Stability against breakup of charges (+2, +2, −1, −1, −2) of masses (2, 1.5, 1.5, 1.5, 1) in a plane

Five point charges move in a continuous plane, with H = Σ pᵢ²/2mᵢ + Σᵢ<ⱼ qᵢqⱼ/rᵢⱼ and ħ = 1. Particles 1 to 5 have charges +2, +2, −1, −1, −2 and masses 2, 1.5, 1.5, 1.5, 1. E is the bottom of the spectrum, at zero total momentum, with identical particles symmetric in space. Labels such as 13 name groups of particles. Is there a bound state, and by how much?

All bounds are rounded outwards (lower ones down, upper ones up), with T rounded up. Percentages come from the printed numbers and, except the first trial function's, are rounded down.

By the HVZ theorem the continuum starts at the lowest breakup into two fragments. A trial energy proves binding only against lower bounds on those. A fragment with no attraction counts as 0, and a pair with attraction −g/r and ν = 1/mᵢ + 1/mⱼ has −2g²/ν. Triples are bounded below by a verified local energy (Barta) or by their pairs, and quadruples by a splitting into triples. Upper bounds come from Gaussians or from their own breakups. Rounded outwards:
13, 14: g = 2, ν = 7/6, energy [−6.858, −6.857]
15: g = 4, ν = 1.5, energy [−21.334, −21.333]
23, 24: g = 2, ν = 4/3, energy −6
25: g = 4, ν = 5/3, energy −19.2
123, 124: [−6.871, −6.857], not shown to be below its pair 13
125: [−23.285, −23.107], at least 8.3% below its pair 15
134: [−10.307, −10.271], at least 49% below its pair 13
135, 145: [−21.451, −21.348], at least 0.065% below its pair 15
234: [−9.090, −9.050], at least 50% below its pair 23
235, 245: [−19.287, −19.211], at least 0.057% below its pair 25
1234: [−14.675, −12.857]
1235, 1245: [−34.091, −29.890]
1345: [−21.594, −21.348]
2345: [−19.440, −19.211]

The breakups, up to symmetry, are:
fragments | their charges | energy
234 + 15 | 0, 0 | [−30.424, −30.383]
1235 + 4 | +1, −1 | [−34.091, −29.890]
134 + 25 | 0, 0 | [−29.507, −29.471]
135 + 24 | −1, +1 | [−27.451, −27.348]
235 + 14 | −1, +1 | [−26.145, −26.068]
125 + 34 | +2, −2 | [−23.285, −23.107]
1345 + 2 | −2, +2 | [−21.594, −21.348]
2345 + 1 | −2, +2 | [−19.440, −19.211]
1234 + 5 | +2, −2 | [−14.675, −12.857]
123 + 45 | +3, −3 | [−6.871, −6.857]
345 + 12 | −4, +4 | 0
The threshold is in [−34.091, −30.383]. If the lowest breakup has oppositely charged fragments, their 1/r tail binds them. So it's enough to get below the breakups whose fragments aren't oppositely charged, which lie at or above −30.424 (234 + 15).

A first trial function is exp(−Σ aᵢⱼrᵢⱼ²), with a₁₃ = a₁₄ = 0.031, a₁₅ = 11, a₂₃ = a₂₄ = 2.4, a₂₅ = 0.061 and the rest zero. Its kinetic energy is Σaν ≈ (2 × 0.031 × 7/6 + 11 × 1.5 + 2 × 2.4 × 4/3 + 0.061 × 5/3) ≈ 23.1. Each ⟨1/r⟩ is √(2π/Ω), where Ω is the pair's resistance in a network of conductances aᵢⱼ: Ω₁₂ = 8.205, Ω₁₃ = Ω₁₄ = 8.409, Ω₁₅ = 0.09066, Ω₂₃ = Ω₂₄ = 0.4127, Ω₂₅ = 8.205, Ω₃₄ = 0.8227, Ω₃₅ = Ω₄₅ = 8.410. The potential energy is 4 × 0.8751 − 4 × 0.8644 − 4 × 8.325 − 4 × 3.902 − 4 × 0.8751 + 2.764 + 4 × 0.8644 ≈ −46.1. The total, about −23.0, is 33% short of −34.091.

Sums of such Gaussians, symmetrized and with every aᵢⱼ locally optimized as a random search adds terms, under a growing cap on their widths, give in ball arithmetic the upper bounds U. Margins are relative, and rounded down.
Gaussians | U | margin below −34.091 | below −30.383 (no proof) | seconds
1 | −24.2 | −29.1% | −20.4% | 0.05
4 | −29.5 | −13.5% | −2.91% | 0.3
12 | −32.4 | −4.97% | 6.63% | 0.8
35 | −33.377 | −2.10% | 9.85% | 1.7
100 | −33.595 | −1.46% | 10.5% | 5.2
300 | −33.634 | −1.35% | 10.7% | 33

U first passes −30.424 with 12 Gaussians, so the system is bound. But U doesn't get below −34.091, so no least binding energy is proved. A separate splitting of H into triples gives E ≥ −43.50, so the binding energy is at most 13.2.

In the last trial state (⟨1/r⟩ is rounded so as to raise the energy, and ⟨r⟩ is uncertified):
pairs | qᵢqⱼ | ⟨1/r⟩ | ⟨r⟩ | ⟨r⟩ of the pair alone
12 | +4 | 3.7722 | 0.389 | –
13, 14 | −2 | 4.9028 | 0.401 | 0.292
15 | −4 | 8.2885 | 0.261 | 0.188
23, 24 | −2 | 4.7829 | 0.403 | 0.333
25 | −4 | 6.9793 | 0.306 | 0.208
34 | +1 | 3.1553 | 0.509 | –
35, 45 | +2 | 3.5753 | 0.451 | –
Its potential energy is thus V ≤ −67.268, and its kinetic energy is found to be T ≤ 13.281/m₁ + 10.122/m₂ + 4.5859/m₃ + 4.5859/m₄ + 14.133/m₅. For other masses the same state, best dilated, gives E ≤ −V²/(4T). That proves binding if it's below each breakup whose fragments don't have opposite charges, since a 1/r tail binds any that do. For a fragment of three or more, lighter particles keep the lower bound, and ones f times as heavy at worst multiply it by f. For example:
change | T | E ≤ | those breakups ≥ | verdict
m₁ × 0.8 | 35.297 | −32.04 | −29.51 (134 + 25) | bound
m₁ × 1.25 | 32.308 | −35.01 | −32.09 (134 + 25) | bound
m₂ × 0.8 | 35.324 | −32.02 | −30.43 (15 + 234) | bound
m₂ × 1.25 | 32.287 | −35.03 | −32.70 (15 + 234) | bound
m₃ × 0.8 | 34.401 | −32.88 | −30.43 (15 + 234) | bound
m₃ × 1.25 | 33.025 | −34.25 | −32.70 (15 + 234) | bound
m₅ × 0.8 | 37.170 | −30.43 | −27.38 (15 + 234) | bound
m₅ × 1.25 | 30.810 | −36.71 | −33.71 (15 + 234) | bound
m₃ and m₄ × 0.8 | 35.165 | −32.16 | −30.43 (15 + 234) | bound
m₃ and m₄ × 1.25 | 32.414 | −34.89 | −32.70 (15 + 234) | bound